A moment hierarchy for spins 2 on a wheel of 14 with spokes to alternate sites

All 15 sites have spin s = 2. H = Σ J Sᵢ·Sⱼ over 21 bonds:
J = 1 on the path 1–2–…–14, 1–14, 1–15, 3–15, 5–15, 7–15, 9–15, 11–15, 13–15
It has 3.1×10¹⁰ states and 14 site symmetries. Enclose its ground-state energy E₀.

Bounds are rounded outwards (lower ones down, upper ones up). Gaps and percentages come from the printed bounds.

Luttinger–Tisza. As a matrix, J + diag(μ) ⪰ 0 for μ = 3 on {1,3,5,7,9,11,13}, 2 on {2,4,6,8,10,12,14} and 7 on {15}. Then H + ½Σ μSᵢ² is a sum of squares, and E₀ ≥ −½Σ μ s(s+1) = −½(7×3×6 + 7×2×6 + 7×6) ≥ −126.000. With s² instead, unentangled states have ⟨H⟩ ≥ −84.000.

Or split H into solvable pieces and their symmetry images, and add up the minima. S(A) sums the spins on the sites A:
  S₁·S(2,14,15) ≥ −2×(6 + 1) = −14 [7 images]
So E₀ ≥ −7×14 = −98. Luttinger–Tisza's optimum would make S₁·S(2,14,15) ≈ −18.0, below its minimum.

From above, couple spins of sizes a and b to c (a ⊗ b → c), step by step. In a coupled state Sᵢ acts as gᵢS(A) (projection theorem), with g = 1 at first. Joining A to B adds the energy K times the product S(A)·S(B), where K = Σ J gᵢgⱼ over the bonds between them:
  Align S(1,9,11,13) to 8: g = 1/4.
  Align S(2,8,10,12,14,15) to 12: g = 1/6.
  Align S(3,5) to 4: g = 1/2.
  S(1,9,11,13) with S(2,8,10,12,14,15), 8 ⊗ 12 → 4: product (20 − 72 − 156)/2 = −104, K = 12×1×(1/6)×(1/4) = 0.5, energy −52; g scales by (72 − 104)/20 = −8/5 and 13/5.
  S(1,2,8…15) with S₆, 4 ⊗ 2 → 6: product (42 − 20 − 6)/2 = 8, K = 0, energy 0; g scales by (20 + 8)/42 = 2/3 and 1/3.
  S(1,2,6,8…15) with S₇, 6 ⊗ 2 → 4: product (20 − 42 − 6)/2 = −14, K = 1×(1/3) + 2×1×(13/45) = 41/45, energy −574/45; g scales by (42 − 14)/20 = 7/5 and −2/5.
  S(1,2,6…15) with S₄, 4 ⊗ 2 → 6: product (42 − 20 − 6)/2 = 8, K = 0, energy 0; g scales by (20 + 8)/42 = 2/3 and 1/3.
  S(1,2,4,6…15) with S(3,5), 6 ⊗ 4 → 2: product (6 − 42 − 20)/2 = −28, K = 3×1×(182/675)×(1/2) + 2×1×(1/3)×(1/2) + 1×(14/45)×(1/2) = 67/75, energy −1876/75.
So E₀ ≤ −52 − 574/45 − 1876/75 < −89.768, with S = 2.

Matrix-product states of spin 2 keeping 10, 30, 100 and 300 multiplets (15 s) certify E₀ ≤ −93.628, −94.192, −94.227 and −94.228. From below, minimize ⟨H⟩ over moments that obey ⟨O†O⟩ ≥ 0 for O in a growing span of operators, and two commutator conditions that any ground state meets. Quadratics are Sᵢ·Sⱼ, Sᵢ×Sⱼ and the symmetric traceless tensors SᵢᵃSⱼᵇ (also with i = j). Gaps are relative to the best trial energy, −94.228:
  the identity and the 15 spins, which is Luttinger–Tisza with the best μ (12 moments, <0.1 s): E₀ ≥ −126.000, gap 34%
  + quadratics on the 21 bonds (91 moments, <0.1 s): E₀ ≥ −95.541, gap 1.4%
  + quadratics on 56 pairs within distance 2 (292 moments, 0.3 s): E₀ ≥ −94.558, gap 0.35%
  + quadratics on all 105 pairs (456 moments, 1 s): E₀ ≥ −94.449, gap 0.23%
  + ⟨[H, Sᵢ·Sⱼ×Sₖ]⟩ = 0 (456 moments, 0.9 s): E₀ ≥ −94.438, gap 0.22%
  + ⟨[O†, [H, O]]⟩ ≥ 0 (456 moments, 2 s): E₀ ≥ −94.399, gap 0.18%
  + Sᵢ(Sⱼ·Sₖ) and Sᵢ·Sⱼ×Sₖ on connected sites (1448 moments, 6 s): E₀ ≥ −94.250, gap 0.023%
So −6.2834 ≤ E₀/15 ≤ −6.2818. Entanglement gains at least −84 + 94.228 = 10.228, and the enclosure's width, 0.022, is 0.22% of that.

The quadratics gain 31.551 in reaching −94.449. That bound falls to −96.780 (7% of the gain lost) without Sᵢ·Sⱼ, falls to −113.341 (60% of the gain lost) without Sᵢ×Sⱼ and barely changes without the tensors.

Uncertified mean ⟨Sᵢ·Sⱼ⟩ in the last relaxation (trial state in brackets), for 77 of the 105 pairs:
  distance 1: −4.68 (−4.68) on 14 pairs like 1–2, −4.10 (−4.10) on 7 pairs like 1–15
  distance 2: 3.78 (3.78) on 7 pairs like 1–3, 3.52 (3.52) on 7 pairs like 1–5, 3.47 (3.48) on 7 pairs like 1–7, 3.78 (3.78) on 7 pairs like 2–4, 3.80 (3.80) on 7 pairs like 2–15
  distance 3: −3.65 (−3.65) on 14 pairs like 1–4
  distance 4: 3.52 (3.52) on 7 pairs like 2–6
The pieces' gap of 4.0% arises as the trial state's unrounded correlations give S₁·S(2,14,15) ≈ −13.46 against −14.

With ⟨H⟩ at most the trial energy, quadratics and commutators certify that in any ground state ⟨Sᵢ·Sⱼ⟩, averaged over the 7 pairs like 1–15, is in [−4.13, −4.05], below the unentangled limit −4. Likewise 5.5 ≤ S(S+1) ≤ 7.3, so the total spin is 2. As no loop is frustrated, Lieb–Mattis agrees.